Raising a lower bound a few operators at a time: one C–N π bond and one C–N σ bond of the molecule BC1CN=C1C

The molecule C₄H₈BN (SMILES BC1CN=C1C, with its heavy atoms numbered from the left). Bond lengths in Å: C3–N 1.47; N–C5 1.28. We keep 4 electrons in 6 localized RHF/6-31G orbitals, and freeze the other 40. Filled in the mean field: 1 = σ(C3–N), 2 = π(N–C5). Empty: 3 = π*(N–C5), 4 = σ*(C3–N), 5 = outer p(N), 6 = outer sp(N). Outer orbitals lie beyond the valence shells.

Let a_p and b_p remove an up and a down electron from orbital p, and E_pq = a_p†a_q + b_p†b_q. Then H = Σ h_pq E_pq + ½ Σ (pq|rs) (E_pq E_rs − δ_qr E_ps) is defined by these rounded integrals, with h_pq = h_qp and (pq|rs) = (qp|rs) = (rs|pq). Any others are set to zero. That can drop small repulsion integrals, apart from their mean field, which we add to h. With that and the rounding, this H is only a model of the active space. Energies are in millihartree.
h11 = −2363, h22 = −1787, h33 = −1399, h44 = −1385, h55 = −698, h66 = −417, h14 = 227, h15 = −2, h16 = 173, h23 = −263, h25 = 223, h34 = −1, h35 = 141, h36 = 2, h45 = −1, h46 = −111, h56 = −2
(11|11) = 722, (11|22) = 441, (11|33) = 429, (11|44) = 654, (11|55) = 446, (11|66) = 474, (22|22) = 491, (22|33) = 497, (22|44) = 416, (22|55) = 444, (22|66) = 395, (33|33) = 534, (33|44) = 408, (33|55) = 434, (33|66) = 384, (44|44) = 645, (44|55) = 428, (44|66) = 448, (55|55) = 468, (55|66) = 410, (66|66) = 426
(12|12) = 24, (13|13) = 19, (14|14) = 173, (15|15) = 11, (16|16) = 52, (23|23) = 154, (24|24) = 13, (25|25) = 67, (26|26) = 15, (34|34) = 15, (35|35) = 76, (36|36) = 7, (45|45) = 14, (46|46) = 65, (56|56) = 30
(11|14) = −50, (11|15) = 2, (11|16) = −96, (11|23) = 121, (11|25) = −77, (11|35) = −90, (11|36) = −2, (11|46) = 85, (22|14) = −96, (22|16) = −35, (22|23) = 41, (22|25) = −76, (22|35) = −56, (22|46) = 60, (33|14) = −97, (33|16) = −41, (33|23) = 5, (33|25) = −98, (33|35) = −44, (33|46) = 63, (44|14) = −21, (44|15) = 2, (44|16) = −100, (44|23) = 114, (44|25) = −78, (44|35) = −90, (44|46) = 66, (55|14) = −101, (55|16) = −41, (55|23) = 104, (55|25) = −64, (55|35) = −81, (55|46) = 69, (66|14) = −83, (66|16) = −39, (66|23) = 86, (66|25) = −45, (66|35) = −59, (66|46) = 59
(12|13) = 20, (12|15) = −7, (12|24) = −15, (12|26) = 7, (12|34) = −17, (12|45) = 14, (12|56) = 20, (13|15) = −8, (13|24) = −14, (13|26) = 3, (13|34) = −16, (13|45) = 14, (13|56) = 17, (14|16) = 35, (14|23) = −61, (14|25) = 51, (14|35) = 59, (14|46) = −87, (15|24) = 9, (15|26) = 7, (15|34) = 9, (15|36) = 7, (15|45) = −9, (16|23) = −29, (16|25) = 36, (16|35) = 36, (16|46) = −39, (23|25) = −28, (23|35) = −88, (23|46) = 43, (24|34) = 13, (24|36) = 3, (24|45) = −11, (24|56) = −11, (25|35) = 47, (25|46) = −40, (26|36) = 8, (26|45) = −2, (26|56) = 12, (34|36) = 3, (34|45) = −13, (34|56) = −13, (35|46) = −45, (36|45) = −4, (36|56) = 4, (45|56) = 11

E₀ is the lowest energy of this finite-basis H for 4 electrons with total spin 0. ⟨H⟩ is linear in the moments γ_pq = ⟨E_pq⟩ and Γ(pq|rs) = ⟨E_pq E_rs⟩ − δ_qr γ_ps, the spin-free one- and two-electron reduced density matrices (RDMs). As H is real, we can take the state to be real, with γ_pq = γ_qp and Γ(pq|rs) = Γ(rs|pq) = Γ(qp|sr). Minimizing ⟨H⟩ over all values of the moments that meet a chosen set of necessary conditions is a semidefinite program, and gives a lower bound (the variational 2-RDM method, or bootstrap).

Our operators are the excitations E_pq, the triplet excitations M_pq = √6 b_p†a_q, the singlet pairs S_pq = b_q a_p + b_p a_q, the triplet pairs T_pq = √6 a_q a_p, the hole pairs S† and T†, and c_p = √2 a_p and c†. The square roots only clear fractions. Averaging a state over all directions of its spin leaves γ and Γ unchanged, so we always do so, for trial states too. Then γ and Γ determine the averages of our operators' products. Normal ordering gives
⟨E_pq†E_rs⟩ = δ_pr γ_qs + Γ(qp|rs)
⟨M_pq†M_rs⟩ = 3δ_pr γ_qs − Γ(qp|rs) − 2Γ(qs|rp)
⟨S_pq†S_rs⟩ = Γ(pr|qs) + Γ(ps|qr)
⟨T_pq†T_rs⟩ = Γ(pr|qs) − Γ(ps|qr)
For holes, add 2δ_pq w_rs + 2δ_rs w_pq − δ_ps w_rq − δ_rq w_ps to each Γ(pq|rs), where w = δ − γ.

The N-representability conditions that we impose are:
- Sum rules, two for the number of electrons and one for the total spin: Σ γ_pp = 4, Σ_r Γ(pq|rr) = 3γ_pq and Σ_r Γ(pr|rq) = 0.
- Box bounds: 0 ≤ γ_pp ≤ 2, 0 ≤ Γ(pp|qq) ≤ 4, and any other γ is within ±1 and Γ within ±2.
- ⟨A†A⟩ ≥ 0 for each single operator A above.
- The square O†O has ⟨O†O⟩ ≥ 0 for every real combination O of the operators in a chosen basis, so that their moment matrix ⟨A†B⟩ is positive semidefinite. It has a block for each type of operator, and the constant 1 counts as type E. Complete blocks give the P (S, T), Q (S†, T†) and G (E, M) conditions.

This H is small enough to diagonalize, so we do that first. To make a trial state, we take the main kets of the exact lowest state, and optimize and round their amplitudes. This trial state, which we don't normalize, gives an upper bound. In its kets, pq creates the singlet pair a_p†b_q† + a_q†b_p†, and pp creates a_p†b_p†.
ψ = 500|11 22⟩ − 92|11 33⟩ − 45|22 44⟩ − 11|11 55⟩ + 10|33 44⟩ − 9|12 34⟩ − 8|11 25⟩ + 7|14 23⟩ − 7|14 25⟩ − 6|22 66⟩ − 5|11 23⟩ + 5|16 23⟩ − 4|16 25⟩ − 4|22 33⟩ − 4|22 46⟩ + 3|11 35⟩ − 3|11 44⟩ + 3|14 35⟩ − 3|16 22⟩ − 2|11 66⟩ + 2|12 45⟩ + 2|22 35⟩ + |12 56⟩ + |16 35⟩ + |23 46⟩
Its energy is U ≈ −5429.777, and its correlation energy, counted from its first ket, is 59. The orbitals hold 1.98, 1.93, 0.07, 0.02, 0.00 and 0.00 electrons. By the gap we mean U minus the lower bound, and by a gain or loss a rise or fall of the lower bound. We also solve with complete blocks beforehand, and use that bound and E₀ to judge our progress and decide when to stop.

We start with the operators that come nearest to annihilating ψ, those whose ⟨A†A⟩ in ψ is under 0.1 times its average over all states with this number and spin:
Block E: all but the constant, E11, E21, E22, E23, E31, E32, E33, E41, E42, E43, E51, E52, E53, E61, E62 and E63
Block M: all but M21, M23, M31, M32, M41, M42, M43, M51, M52, M53, M61, M62 and M63
Block S: all but S11, S12, S13, S22 and S33
Block S†: S11†, S12†, S13†, S14†, S15†, S16†, S22†, S23†, S24†, S25†, S26†
Block T: all but T12, T13 and T24
Block T†: all but T34†, T35†, T36†, T45†, T46† and T56†
Block c: c4, c5, c6
Block c†: c1†, c2†
The bound is then −8507.

At each step we look for single operators or small groups that would rule out the current minimizer, and shortlist them, mainly by cheap estimates that use ψ. We try each candidate by solving again, and keep the one that raises the bound most per operator. Those that we show or work through are picked afterwards: the winner, and a sample that favours large gains and violations. Choices are made before rounding, and ties or very near ties are broken arbitrarily. Gains, losses and computed bounds follow from the rounded gaps, so a very small gain or loss shows as zero. Moments, matrix entries, weights and other diagnostics are each rounded from unrounded values, so they can disagree in the last digits, or show as zero when small. Numbers are computed in floating point unless they are called proved. Proved bounds are rounded outwards, and the windows between them come from the printed numbers, as do percentages. By the minimizer we mean the optimal moments, taken near their analytic centre if they aren't unique.

The dual solution is a certificate: it writes ⟨H⟩ as the bound plus nonnegative terms, such as weighted squares. A term's slack is its value in ψ, so the slacks add up to the gap and show where the bound, or ψ, falls short. In a tight certificate, an operator's square can therefore have a large weight only if the operator nearly annihilates ψ. A certificate's split into squares isn't unique, so squares that we quote in different places can come from different splits.

Step 1. The gap is 3077. We try 30 candidates, and show 10.
Slack in each block or other part of the certificate, leaving out any that rounds to zero: box bounds 3027, single operators 15, E 4, M 5, S 3, S† 8, T 1, T† 14.
(a) The minimizer has Γ(15|15) = −2 (0.00 in ψ; coefficient 11 in ⟨H⟩, counting every term with this moment) and Γ(13|15) = 2 (0.01 in ψ; coefficient −16 in ⟨H⟩). For A = M13, B = M15 and C = M51,
⟨A†A⟩ = 3γ33 − 2Γ(11|33) − Γ(13|31) = 0
⟨A†B⟩ = 3γ35 − 2Γ(11|35) − Γ(13|51) = 0, ⟨B†B⟩ = 3γ55 − 2Γ(11|55) − Γ(15|51) = 0
⟨A†C⟩ = −3Γ(13|15) = −6, ⟨B†C⟩ = −3Γ(15|15) = 6, ⟨C†C⟩ = 3γ11 − 2Γ(11|55) − Γ(15|51) = 6
So O = A − B + C has ⟨O†O⟩ = −18, against 5.9 in ψ.
Adding M51 would constrain Γ(14|35), Γ(14|25), Γ(16|35), Γ(16|25) and 6 more, whose box-bound terms have slack 236 + 198 + 144 + 142 + 182 = 902. It gains 588.
(b) The minimizer has Γ(16|35) = −2 (0.00 in ψ; coefficient 72 in ⟨H⟩), Γ(15|36) = −2 (0.00 in ψ; coefficient 14 in ⟨H⟩), γ33 = 0, γ55 = 0, Γ(11|55) = 0, Γ(15|51) = 0, Γ(33|66) = 0 and Γ(36|63) = 0. For O = M15 − M63,
⟨O†O⟩ = [3γ55 − 2Γ(11|55) − Γ(15|51)] + [3γ33 − 2Γ(33|66) − Γ(36|63)] + 2[Γ(15|36) + 2Γ(16|35)] = 0.00 + 0.00 − 12.00 = −12.00, against 0.2 in ψ.
Adding M63 would constrain Γ(16|35), Γ(15|36), Γ(36|36) and Γ(34|36), whose box-bound terms have slack 144 + 28 + 14 + 12 = 198. It gains 154.
(c) The minimizer has Γ(14|16) = −2 (−0.02 in ψ; coefficient 70 in ⟨H⟩), Γ(14|14) = −2 (−0.18 in ψ; coefficient 173 in ⟨H⟩), γ11 = 2, γ44 = 0, γ46 = 0, γ66 = 0, Γ(14|41) = 0, Γ(14|61) = 0 and Γ(16|61) = 0. For O = E14 + E16 + E41,
⟨O†O⟩ = [γ44 + Γ(14|41)] + [γ66 + Γ(16|61)] + [γ11 + Γ(14|41)] + 2[γ46 + Γ(14|61)] + 2Γ(14|14) + 2Γ(14|16) = 0.00 + 0.00 + 2.00 + 0.00 − 4.00 − 4.00 = −6.00, against 1.6 in ψ.
Adding E41 would constrain Γ(14|14), Γ(14|35), Γ(14|25) and Γ(14|16), whose box-bound terms have slack 315 + 236 + 198 + 139 = 888. It gains 877.
Gains from other candidates: E23, E41 and E61 → 1953; E32, E41 and E53 → 1937; M23 → 352; M41 → 569; M43 → 232; M61 → 323; S12 → 238.
We keep E41, which moves an electron from σ(C3–N) to σ*(C3–N). The new certificate has E41 in the square of E14 + 0.68 E35 + 0.59 E25 + 0.28 E41 + …, with weight 307, and its cross terms with E41 supply all of the coefficient 173 of Γ(14|14) in ⟨H⟩.

Step 2. The gap is 2200. We try 31 candidates, and show 9.
Terms with most slack, taking at most one from each block: 176(2 − Γ(23|53)) has 351; 154(2 + Γ(23|23)) has 253.
(a) The minimizer has Γ(25|25) = −2 (−0.04 in ψ; coefficient 67 in ⟨H⟩), Γ(23|23) = −2 (−0.35 in ψ; coefficient 154 in ⟨H⟩), Γ(35|35) = −2 (0.01 in ψ; coefficient 76 in ⟨H⟩), γ22 = 1.96, γ33 = 0.02, γ55 = 0.02, Γ(22|22) = 1.93, Γ(33|33) = 0 and Γ(55|55) = 0.00. For O = S22† + 0.7 S33† + 0.7 S55†,
⟨O†O⟩ = [4 − 4γ22 + 2Γ(22|22)] + 0.49[4 − 4γ33 + 2Γ(33|33)] + 0.49[4 − 4γ55 + 2Γ(55|55)] + 2.8Γ(23|23) + 2.8Γ(25|25) + 1.96Γ(35|35) = 0.02 + 1.92 + 1.92 − 5.60 − 5.60 − 3.92 = −11.26, against 2.9 in ψ.
Adding S33† and S55† would constrain Γ(23|53), Γ(23|23), Γ(35|35), Γ(25|25) and 2 more, whose box-bound terms have slack 351 + 253 + 153 + 131 + 60 = 948. They gain 800, and separately they gain 610 and 140.
(b) The minimizer has Γ(13|13) = −2 (−0.02 in ψ; coefficient 19 in ⟨H⟩), γ11 = 1.96, Γ(11|11) = 1.93 and Γ(12|12) = 0.00. For O = S11† + S22† + S33†,
⟨O†O⟩ = [4 − 4γ11 + 2Γ(11|11)] + [4 − 4γ22 + 2Γ(22|22)] + [4 − 4γ33 + 2Γ(33|33)] + 4Γ(12|12) + 4Γ(13|13) + 4Γ(23|23) = 0.02 + 0.02 + 3.92 + 0.00 − 8.00 − 8.00 = −12.04, against 2.6 in ψ.
Adding S33† would constrain Γ(23|53), Γ(23|23) and Γ(13|13), whose box-bound terms have slack 351 + 253 + 38 = 642. It gains 610.
Gains from other candidates: E23 → 583; E32 and E53 → 1060; M31 → 317; M51 → 354; M53 → 232; M63 → 155; S12 → 200.
We keep S33†, which puts a singlet pair into π*(N–C5). To see why S22† and S33† go together, note that S22†|11 33⟩ = S33†|11 22⟩. These kets have amplitudes −92 and 500 in ψ, so they cancel in S22† + 0.18 S33†. Its square averages to 0.0034 in ψ, against 0.13 for S22† alone. The new certificate has S33† in the square of S25† − 0.88 S22† − 0.4 S33† − 0.11 S11† + …, with weight 110, and its cross terms with S33† supply all of the coefficient −176 of Γ(23|53) in ⟨H⟩.

Step 3. The gap is 1590. We try 29 candidates, and show 9.
Terms with most slack: 122(2 − Γ(14|23)) has 233; 76(2 + Γ(35|35)) has 153.
(a) The minimizer has Γ(15|26) = −2 (0.01 in ψ; coefficient 14 in ⟨H⟩), Γ(16|25) = −2 (−0.03 in ψ; coefficient 72 in ⟨H⟩), Γ(11|22) = 3.54, Γ(12|21) = −1.76, Γ(55|66) = 0.00 and Γ(56|65) = 0.00. For O = S56 + 0.8 S12,
⟨O†O⟩ = [Γ(55|66) + Γ(56|65)] + 0.64[Γ(11|22) + Γ(12|21)] + 1.6[Γ(15|26) + Γ(16|25)] = 0.00 + 1.14 − 6.40 = −5.26, against 1.2 in ψ.
Adding S12 would constrain Γ(14|23), Γ(16|25), Γ(16|23), Γ(13|24) and 3 more, whose box-bound terms have slack 233 + 142 + 114 + 56 + 76 = 621. It gains 198.
(b) The minimizer has Γ(16|35) = −2 (0.00 in ψ; coefficient 72 in ⟨H⟩) and Γ(16|25) = −2 (−0.03 in ψ; coefficient 72 in ⟨H⟩). For A = M26, B = M36 and C = M51,
⟨A†A⟩ = 3γ66 − 2Γ(22|66) − Γ(26|62) = 0.01
⟨A†B⟩ = −2Γ(23|66) − Γ(26|63) = 0.00, ⟨B†B⟩ = 3γ66 − 2Γ(33|66) − Γ(36|63) = 0.00
⟨A†C⟩ = −Γ(15|26) − 2Γ(16|25) = 6, ⟨B†C⟩ = −Γ(15|36) − 2Γ(16|35) = 6, ⟨C†C⟩ = 3γ11 − 2Γ(11|55) − Γ(15|51) = 5.69
So O = A + B − C has ⟨O†O⟩ = −18, against 5.8 in ψ.
Adding M51 would constrain Γ(16|35), Γ(16|25), Γ(15|24), Γ(15|34) and 4 more, whose box-bound terms have slack 144 + 142 + 36 + 36 + 110 = 468. It gains 348.
(c) The minimizer has Γ(23|25) = 2 (0.01 in ψ; coefficient −56 in ⟨H⟩), Γ(16|23) = 2 (0.04 in ψ; coefficient −58 in ⟨H⟩), γ22 = 1.81, γ55 = 0.05, γ66 = 0.00, Γ(16|52) = 0.00, Γ(16|61) = 0.00, Γ(23|32) = 0.03 and Γ(25|52) = 0.01. For O = E16 + E25 − E32,
⟨O†O⟩ = [γ66 + Γ(16|61)] + [γ55 + Γ(25|52)] + [γ22 + Γ(23|32)] + 2Γ(16|52) − 2Γ(16|23) − 2Γ(23|25) = 0.00 + 0.06 + 1.84 + 0.00 − 4.00 − 4.00 = −6.10, against 1.8 in ψ.
Adding E32 would constrain Γ(14|23), Γ(16|23) and Γ(23|25), whose box-bound terms have slack 233 + 114 + 111 = 458. It gains 438.
Gains from other candidates: E23 → 259; E61 → 373; M53 → 234; M63 → 156; S35† → 138; S56† → 109.
We keep E32, which moves an electron from π(N–C5) to π*(N–C5).

In tables, O combines the new operators, and perhaps some already in the basis, so that its square has a negative average at the minimizer.

Step 4. The gap is 1152. We try 29 candidates, and show 8.
Slack by part: box bounds 1035, single operators 1, E 57, M 4, S 4, S† 41, T 1, T† 9.
Terms with most slack: 76(2 + Γ(35|35)) has 153; 72(2 + Γ(16|35)) has 144; 72(2 + Γ(16|25)) has 142.
The off-diagonal moments that lower the minimizer's energy most, relative to ψ, are Γ(35|35) = −2 (0.01 in ψ; coefficient 76 in ⟨H⟩), Γ(16|35) = −2 (0.00 in ψ; coefficient 72 in ⟨H⟩), Γ(16|25) = −2 (−0.03 in ψ; coefficient 72 in ⟨H⟩) and γ25 = −0.33 (−0.03 in ψ; coefficient 446 in ⟨H⟩).
add | O | ⟨O†O⟩ | in ψ | gain
E53 | E16 + E53 | −3.8 | 0.07 | 330
E61 | E16 + E25 + E61 | −6.0 | 1.9 | 373
M51 | M26 + M36 − M51 | −18 | 5.8 | 355
M53 | M16 − M53 | −12 | 0.2 | 236
M62 | M26 − 0.6 M62 | −5.2 | 2.1 | 160
M63 | M36 − M63 | −12 | 0.2 | 155
S12 | S56 + 0.8 S12 | −5.3 | 1.2 | 171
S56† | S12† + 0.8 S56† | −5.1 | 1.2 | 109
We keep E61, which moves an electron from σ(C3–N) to outer sp(N).

Step 5. The gap is 779. We try 29 candidates.
Slack by part: box bounds 647, single operators 1, E 70, M 4, S 4, S† 42, T 1, T† 10.
Terms with most slack: 76(2 + Γ(35|35)) has 153; 67(2 + Γ(25|25)) has 131.
Off the diagonal, the energy is lowered most by Γ(35|35) = −2 (0.01 in ψ; coefficient 76 in ⟨H⟩), γ25 = −0.36 (−0.03 in ψ; coefficient 446 in ⟨H⟩) and Γ(25|25) = −2 (−0.04 in ψ; coefficient 67 in ⟨H⟩).
As a check, we then solve for each operator not yet in block E, with these gains: the constant → 9; E11 → 8; E21 → 3; E22 → 13; E23 → 74; E31 → 95; E33 → 13; E42 → 112; E43 → 80; E51 → 175; E52 → 133; E53 → 195; E62 → 70; E63 → 56.
And for each not yet in block M: M21 → 7; M23 → 37; M31 → 88; M32 → 75; M41 → 77; M42 → 126; M43 → 92; M51 → 176; M52 → 186; M53 → 223; M61 → 56; M62 → 71; M63 → 60.
And for each not yet in block S: S11 → 62; S12 → 143; S13 → 81; S22 → 191; S33 → 251.
And for each not yet in block S†: S34† → 55; S35† → 43; S36† → 11; S44† → 58; S45† → 78; S46† → 11; S55† → 229; S56† → 59; S66† → 44.
The best of these is also the best of our candidates. We keep S33, which takes a singlet pair from π*(N–C5). The new certificate has S33 in the square of S33 − 0.77 S25 − 0.66 S35 + 0.33 S55 + …, with weight 58, and its cross terms with S33 supply all of the coefficient 76 of Γ(35|35) in ⟨H⟩.

Step 6. The gap is 528. We try 29 candidates, and show 8.
Terms with most slack: 67(2 + Γ(25|25)) has 131; 28(2 − Γ(13|24)) has 56; the square of E14 + 0.83 E25 + 0.81 E35 + 0.37 E16 + … with weight 201 has 41.
(a) The minimizer has Γ(26|26) = −2 (−0.01 in ψ; coefficient 15 in ⟨H⟩), γ22 = 1.83, γ66 = 0.00, Γ(22|66) = 0.00 and Γ(26|62) = 0.00. For O = M26 − 0.6 M62,
⟨O†O⟩ = [3γ66 − 2Γ(22|66) − Γ(26|62)] + 0.36[3γ22 − 2Γ(22|66) − Γ(26|62)] + 3.6Γ(26|26) = 0.00 + 1.98 − 7.20 = −5.22, against 2.1 in ψ.
Adding M62 would constrain Γ(26|26), Γ(15|26) and Γ(13|26), whose box-bound terms have slack 30 + 28 + 12 = 70. It gains 70.
(b) The minimizer has Γ(24|24) = −2 (−0.01 in ψ; coefficient 13 in ⟨H⟩), Γ(25|25) = −2 (−0.04 in ψ; coefficient 67 in ⟨H⟩), Γ(22|22) = 1.82, Γ(44|44) = 0.00, Γ(45|45) = 0.00 and Γ(55|55) = 0.00. For O = S22 + S44 + S55,
⟨O†O⟩ = 2Γ(22|22) + 2Γ(44|44) + 2Γ(55|55) + 4Γ(24|24) + 4Γ(25|25) + 4Γ(45|45) = 3.64 + 0.00 + 0.00 − 8.00 − 8.00 + 0.00 = −12.36, against 3.7 in ψ.
Adding S22 would constrain Γ(25|25), Γ(26|26) and Γ(24|24), whose box-bound terms have slack 131 + 30 + 26 = 187. It gains 213.
Gains from other candidates: E51 → 175; M41 → 76; M43 → 44; M51 → 177; S11 → 64; S55† → 149.
We keep S22, which takes a singlet pair from π(N–C5). Note that S33|11 33⟩ = S22|11 22⟩. These kets have amplitudes −92 and 500 in ψ, so they cancel in S33 + 0.18 S22. Its square averages to 0.0004 in ψ, against 0.13 for S33 alone. The new certificate has S22 in the square of S33 + 0.56 S55 − 0.52 S35 + 0.27 S22 + …, with weight 112, and its cross terms with S22 supply all of the coefficient 67 of Γ(25|25) in ⟨H⟩.

Step 7. The gap is 315. We try 28 candidates, and show 8.
Slack by part: box bounds 250, E 40, M 2, S 9, S† 6, T 1, T† 7.
Terms with most slack: 28(2 − Γ(13|24)) has 56; 18(2 + Γ(15|24)) has 36.
(a) The minimizer has Γ(15|26) = −2 (0.01 in ψ; coefficient 14 in ⟨H⟩), Γ(15|15) = −2 (0.00 in ψ; coefficient 11 in ⟨H⟩), γ11 = 1.94, γ55 = 0.03, γ66 = 0.00, Γ(15|51) = −0.03, Γ(15|62) = 0.00 and Γ(26|62) = 0.00. For O = E15 + E26 + E51,
⟨O†O⟩ = [γ55 + Γ(15|51)] + [γ66 + Γ(26|62)] + [γ11 + Γ(15|51)] + 2Γ(15|62) + 2Γ(15|15) + 2Γ(15|26) = 0.00 + 0.00 + 1.91 + 0.00 − 4.00 − 4.00 = −6.09, against 2.0 in ψ.
Adding E51 would constrain Γ(15|24), Γ(15|34), Γ(13|15), Γ(15|26) and 2 more, whose box-bound terms have slack 36 + 36 + 32 + 28 + 50 = 182. It gains 175.
(b) The minimizer has Γ(11|66) = 0.00, Γ(16|25) = −0.21, Γ(16|61) = 0.00, Γ(22|55) = 0.02 and Γ(25|52) = 0.02. For O = M25 − 0.5 M61,
⟨O†O⟩ = [3γ55 − 2Γ(22|55) − Γ(25|52)] + 0.25[3γ11 − 2Γ(11|66) − Γ(16|61)] + [2Γ(15|26) + Γ(16|25)] = 0.03 + 1.46 − 4.21 = −2.72, against 1.5 in ψ.
Adding M61 would constrain Γ(15|26) and Γ(15|36), whose box-bound terms have slack 28 + 28 = 56. It gains 56.
(c) The minimizer has Γ(15|36) = −2 (0.00 in ψ; coefficient 14 in ⟨H⟩), Γ(11|33) = 0.21, Γ(13|31) = −0.11, Γ(16|35) = −0.05, Γ(55|66) = 0.00 and Γ(56|65) = 0.00. For O = T56 + 0.9 T13,
⟨O†O⟩ = [Γ(55|66) − Γ(56|65)] + 0.81[Γ(11|33) − Γ(13|31)] + 1.8[Γ(15|36) − Γ(16|35)] = 0.00 + 0.26 − 3.51 = −3.25, against 0.17 in ψ.
Adding T13 would constrain Γ(15|34) and Γ(15|36), whose box-bound terms have slack 36 + 28 = 64. It gains 61.
Gains from other candidates: E31 → 94; E43 → 36; M51 → 173; M53 → 67; S12 → 141.
We keep E51, which moves an electron from σ(C3–N) to outer p(N).

Step 8. The gap is 139.7. We try 26 candidates, and show 7.
Off the diagonal, the energy is lowered most by Γ(13|24) = 2 (0.01 in ψ; coefficient −28 in ⟨H⟩), γ25 = −0.14 (−0.03 in ψ; coefficient 446 in ⟨H⟩) and Γ(14|14) = −0.35 (−0.18 in ψ; coefficient 173 in ⟨H⟩).
add | O | ⟨O†O⟩ | in ψ | gain
E23 | E14 − E23 − 0.3 E32 + 0.3 E41 | −0.49 | 0.073 | 29.8
E31 | E26 + 0.6 E31 | −1.7 | 0.67 | 62.0
M32 | M14 + 0.5 M32 | −2.8 | 1.4 | 64.2
S12 | S34 − 0.7 S12 | −2.3 | 0.81 | 77.4
S34† | S12† − 0.7 S34† | −2.2 | 0.81 | 54.0
T34†, T36† | T12† − 0.3 T34† + 0.3 T36† | −1.2 | 1.1 | 33.8
T36† | T12† + 0.3 T36† | −0.68 | 0.49 | 8.9
We keep S12, which takes a singlet pair from σ(C3–N) and π(N–C5). The new certificate has S12 in the square of S34 − 0.89 S15 − 0.76 S56 − 0.18 S12 + …, with weight 76, and its cross terms with S12 supply all of the coefficient −28 of Γ(13|24) in ⟨H⟩.

If a square averages to −v at the minimizer, forcing it up to zero should raise the bound by about kv²/2, where k is its stiffness. A new operator often gains more than that, since it allows other squares too. One extra solve gives the stiffness of every square: 1/k = gᵀ(∇²Φ)⁻¹g, where g is the gradient of that average with respect to the independent moments, and Φ = −μ Σ log det is the interior-point solver's barrier, summed over the blocks and scalar inequalities, at the central path's point with μ = gap/200. These estimates can be a poor guide, so we leave them out at steps where box bounds account for much of the gap, and out of a step's table, or its set of worked examples, if that has an estimate far above the gap.

Step 9. The gap is 62.3. We try 26 candidates, and show 11.
(a) The minimizer has Γ(15|34) = −0.32 (0.00 in ψ; coefficient 18 in ⟨H⟩), Γ(11|33) = 0.19, Γ(13|31) = −0.10, Γ(14|35) = −0.09, Γ(44|55) = 0.01 and Γ(45|54) = 0.00. For O = S45 + 0.9 S13,
⟨O†O⟩ = [Γ(44|55) + Γ(45|54)] + 0.81[Γ(11|33) + Γ(13|31)] + 1.8[Γ(14|35) + Γ(15|34)] = 0.01 + 0.07 − 0.74 = −0.66, against 0.051 in ψ.
Adding S13 would give the enlarged matrix the lowest eigenvalue −0.43, whose eigenvector's square has stiffness 91, which suggests a gain of 8.4. It gains 10.8.
(b) The minimizer has Γ(14|32) = 0.12 (−0.02 in ψ; coefficient −122 in ⟨H⟩) and Γ(14|23) = 0.20 (0.09 in ψ; coefficient −122 in ⟨H⟩). For A = E14, B = E23, C = E32 and D = E41,
⟨A†A⟩ = γ44 + Γ(14|41) = 0.09
⟨A†B⟩ = Γ(14|32) = 0.12, ⟨B†B⟩ = γ33 + Γ(23|32) = 0.11
⟨A†C⟩ = Γ(14|23) = 0.20, ⟨B†C⟩ = Γ(23|23) = −0.41, ⟨C†C⟩ = γ22 + Γ(23|32) = 1.87
⟨A†D⟩ = Γ(14|14) = −0.36, ⟨B†D⟩ = Γ(14|23) = 0.20, ⟨C†D⟩ = Γ(14|32) = 0.12, ⟨D†D⟩ = γ11 + Γ(14|41) = 1.97
So O = A − B − 0.3C + 0.3D has ⟨O†O⟩ = −0.42, against 0.073 in ψ.
Adding E23 would give eigenvalue −0.24 and stiffness 750, so we expect 22. It gains 24.6.
(c) The minimizer has Γ(11|11) = 1.884 (1.97 in ψ), Γ(14|14) = −0.36 (−0.18 in ψ; coefficient 173 in ⟨H⟩), γ11 = 1.935, γ44 = 0.06 and Γ(44|44) = 0.00. For O = S11† + 0.2 S44†,
⟨O†O⟩ = [4 − 4γ11 + 2Γ(11|11)] + 0.04[4 − 4γ44 + 2Γ(44|44)] + 0.8Γ(14|14) = 0.028 + 0.150 − 0.288 = −0.110, against 0.049 in ψ.
Adding S44† would give eigenvalue −0.13 and stiffness 570, so we expect 4.8. It gains 6.7.
Gains from other candidates: E52 → 6.6; M41 → 7.3; M53 → 6.9; M61 → 1.1; S45† → 3.8; S56† → 1.8; T12 → 3.0; T34†, T36† and T45† → 0.4.
We keep E23, which moves an electron from π*(N–C5) to π(N–C5). Note that E23|11 33⟩ = E32|11 22⟩. These kets have amplitudes −92 and 500 in ψ, so they cancel in E23 + 0.18 E32. Its square averages to 0.0057 in ψ, against 0.071 for E23 alone. The new certificate has E23 in the square of E35 + 0.71 E25 − 0.5 E23 + 0.25 E14 + …, with weight 340, and its cross terms with E23 supply −86 of the coefficient −122 of Γ(14|32) in ⟨H⟩.

Step 10. The gap is 37.7. We try 27 candidates, and show 13.
Terms with most slack: the square of E14 + 0.91 E35 + 0.66 E25 − 0.4 E23 + … with weight 279 has 16; the square of S55 + S44 + 0.57 S66 − 0.43 S16 + … with weight 54 has 3.4.
(a) The minimizer has Γ(15|34) = −0.26 (0.00 in ψ; coefficient 18 in ⟨H⟩), γ33 = 0.07, γ44 = 0.04, Γ(11|44) = 0.03, Γ(14|35) = −0.07, Γ(14|41) = 0.03, Γ(33|55) = 0.00 and Γ(35|53) = 0.00. For O = M14 − 0.9 M53,
⟨O†O⟩ = [3γ44 − 2Γ(11|44) − Γ(14|41)] + 0.81[3γ33 − 2Γ(33|55) − Γ(35|53)] + 1.8[Γ(14|35) + 2Γ(15|34)] = 0.03 + 0.17 − 1.06 = −0.86, against 0.22 in ψ.
Adding M53 would give eigenvalue −0.51 and stiffness 31, so we expect 4.0. It gains 4.2.
(b) The minimizer has Γ(12|34) = 0.050 (0.027 in ψ; coefficient −34 in ⟨H⟩), γ11 = 1.96, γ44 = 0.040, Γ(12|21) = −1.88, Γ(12|51) = 0.03, Γ(15|51) = −0.02 and Γ(34|43) = −0.004. For O = E34 − 0.5 E21 + 0.1 E51,
⟨O†O⟩ = [γ44 + Γ(34|43)] + 0.25[γ11 + Γ(12|21)] + 0.01[γ11 + Γ(15|51)] − Γ(12|34) + 0.2Γ(15|34) − 0.1Γ(12|51) = 0.036 + 0.020 + 0.019 − 0.050 − 0.052 − 0.003 = −0.030, against 0.030 in ψ.
Adding E21 would give eigenvalue −0.032 and stiffness 1100, so we expect 0.6. It gains 1.2.
(c) The minimizer has Γ(16|35) = −0.13 (0.00 in ψ; coefficient 72 in ⟨H⟩), γ66 = 0.00 and Γ(16|61) = 0.00. For O = E16 + 0.8 E53,
⟨O†O⟩ = [γ66 + Γ(16|61)] + 0.64[γ33 + Γ(35|53)] + 1.6Γ(16|35) = 0.000 + 0.045 − 0.208 = −0.163, against 0.045 in ψ.
Adding E53 would give eigenvalue −0.12 and stiffness 490, so we expect 3.5. It gains 6.2.
Gains from other candidates: E42 → 0.5; M23 → 0.1; M32 → 0.4; M41 → 6.8; M43 → 3.5; M63 → 1.9; S11 → 11.8; S13 → 6.9; S44† → 8.0; S55† → 0.3.
We keep S11, which takes a singlet pair from σ(C3–N). Note that S44|22 44⟩ = S11|11 22⟩. These kets have amplitudes −45 and 500 in ψ, so they cancel in S44 + 0.09 S11. Its square averages to 0.00022 in ψ, against 0.033 for S44 alone. The new certificate has S11 in the square of S44 − 0.44 S16 + 0.43 S66 + 0.13 S11 + …, with weight 154, and its cross terms with S11 supply 79 of the coefficient 173 of Γ(14|14) in ⟨H⟩.

Steps 11 to 21, showing only what we keep:
step | gap | add | O | ⟨O†O⟩ | in ψ | gain
11 | 25.90 | E53 | E16 + 0.7 E53 | −0.12 | 0.035 | 7.69
12 | 18.21 | E52 | E14 + 0.9 E16 − 0.1 E32 + 0.1 E41 + 0.1 E52 | −0.017 | 0.010 | 4.72
13 | 13.49 | S13 | S45 + 0.9 S13 | −0.35 | 0.051 | 4.53
14 | 8.96 | S44† | S11† + 0.1 S44† | −0.020 | 0.0019 | 1.70
15 | 7.26 | 1 | E25 + 0.7 E16 + 0.06 E52 + 0.04 E41 + 0.04 E61 + 0.1 | −0.0062 | 0.0067 | 1.03
16 | 6.23 | E43 | E12 − 0.6 E43 | −0.016 | 0.016 | 0.87
17 | 5.36 | E11 | E23 + 0.55 E11 + 0.5 E14 + 0.5 E44 + 0.16 E32 − 1.1 | −0.0033 | 0.0031 | 0.59
18 | 4.77 | M32, M41 | M14 − 0.1 M41 + 0.05 M32 | −0.014 | 0.0073 | 1.38
19 | 3.39 | M23 | M14 − M23 + 0.2 M32 − 0.1 M41 | −0.077 | 0.0023 | 0.41
20 | 2.984 | E21 | E34 + 0.9 E12 − 0.6 E21 − 0.6 E43 | −0.0094 | 0.026 | 0.363
21 | 2.621 | M52 | M25 + 0.8 M14 + 0.1 M23 − 0.08 M41 − 0.03 M52 | −0.0018 | 0.0015 | 0.102

With 22 operators added, the bound is −5432.296 and the gap is 2.519. We stop here, because little is left to gain in this way.

To judge what completing one block would gain, we can add up kv²/2 over the negative eigenvectors that it would have at the last minimizer:
block | lowest eigenvalue | Σ kv²/2 | gain
E | −0.0011 | 0.11 | 0.207
M | −0.0011 | 0.041 | 0.125
S† | −0.0042 | 0.21 | 0.141
T | −0.0014 | 0.048 | 0.091
T† | 0.0033 | 0 | 0.000
Completing every block, which gives all of P, Q and G, would leave a gap of 2.032. Adding the T1 and T2 conditions as well, ⟨O†O + OO†⟩ ≥ 0 for every cubic O, would leave 0.322.

To see which of the first 18 choices still matter, we take each out of the final basis in turn:
operators | gain when added | loss if removed now
E41 | 877 | 21.74
S33† | 610 | 0.73
E32 | 438 | 38.3
E61 | 373 | 2.17
S33 | 251 | 16.60
S22 | 213 | 32.1
E51 | 175 | 0.012
S12 | 77.4 | 0.88
E23 | 24.6 | 15.69
S11 | 11.8 | 3.05
E53 | 7.69 | 3.09
E52 | 4.72 | 5.58
S13 | 4.53 | 0.81
S44† | 1.70 | 0.425
1 | 1.03 | 0.90
E43 | 0.87 | 0.55
E11 | 0.59 | 0.87
M32, M41 | 1.38 | 2.03

A cheaper search takes the candidate with the highest score per operator at each step, without trying the others. Let −v be the lowest eigenvalue that the candidate's block would have at the minimizer, and s the average in ψ of that eigenvector's square. To offset the factors √6, we divide the violations in blocks M, T and T† by 3 before comparing them. From the same start, each score picks up to 13 operators, and stops sooner if it finds no candidate that fits. These are its picks, and the gap after each:
By the violation v: S33 → 2517; S11 → 1860; S22 → 1293; S12 → 1056; S13 → 927; E51 → 399; E32 → 120.0; E43 → 87.3; E23 → 63.1; E41 → 25.86; E53 → 21.86; S33† → 21.05; E52 → 9.90.
By the relative violation v/(v + s): S13 → 2949; S33 → 2389; E53 → 2073; S12 → 1835; S22 → 1262; S11 → 619; S33† → 614; E32 → 321; E23 → 304; S44† → 302; E52 → 29.93; E41 → 9.05; T12 → 8.94.
By their product v²/(v + s): S33 → 2517; S11 → 1860; S22 → 1293; S13 → 1165; S12 → 927; E53 → 619; E32 → 329; E52 → 57.3; E23 → 36.8; S33† → 32.0; E41 → 11.10; S44† → 9.05; E21 → 8.41.
The search above left 8.96 after 13 operators.

The sum-of-squares certificate for the conditions that we chose, rounded to rational numbers and verified in exact arithmetic, proves E₀ ≥ −5432.296. These are some of its main squares:
weight | operator | slack
399 | E14 + 0.57 E16 − 0.36 E46 + 0.2 E25 + … | 0.30
283 | E25 − 0.53 E23 + 0.33 E16 + 0.48 + … | 0.20
156 | E44 + 0.97 E11 + 0.48 E66 − 1.94 + … | 0.12
117 | M14 − 0.34 M44 − 0.33 M16 − 0.3 M11 + … | 0.12
67 | M25 + 0.6 M23 + 0.34 M33 + 0.31 M22 + … | 0.08
22 | M23 − 0.47 M44 + 0.42 M16 − 0.36 M33 + … | 0.03
Since E14 takes an electron from the nearly empty σ*(C3–N), it nearly annihilates ψ, and its square averages to only 0.023 there.

With the trial state, we have proved −5432.296 ≤ E₀ ≤ −5429.776, a window of 2.520, or 4.3% of ψ's correlation energy. Our earlier diagonalization gave E₀ ≈ −5430.069, so the lower bound is off by 2.227 and the upper by 0.293.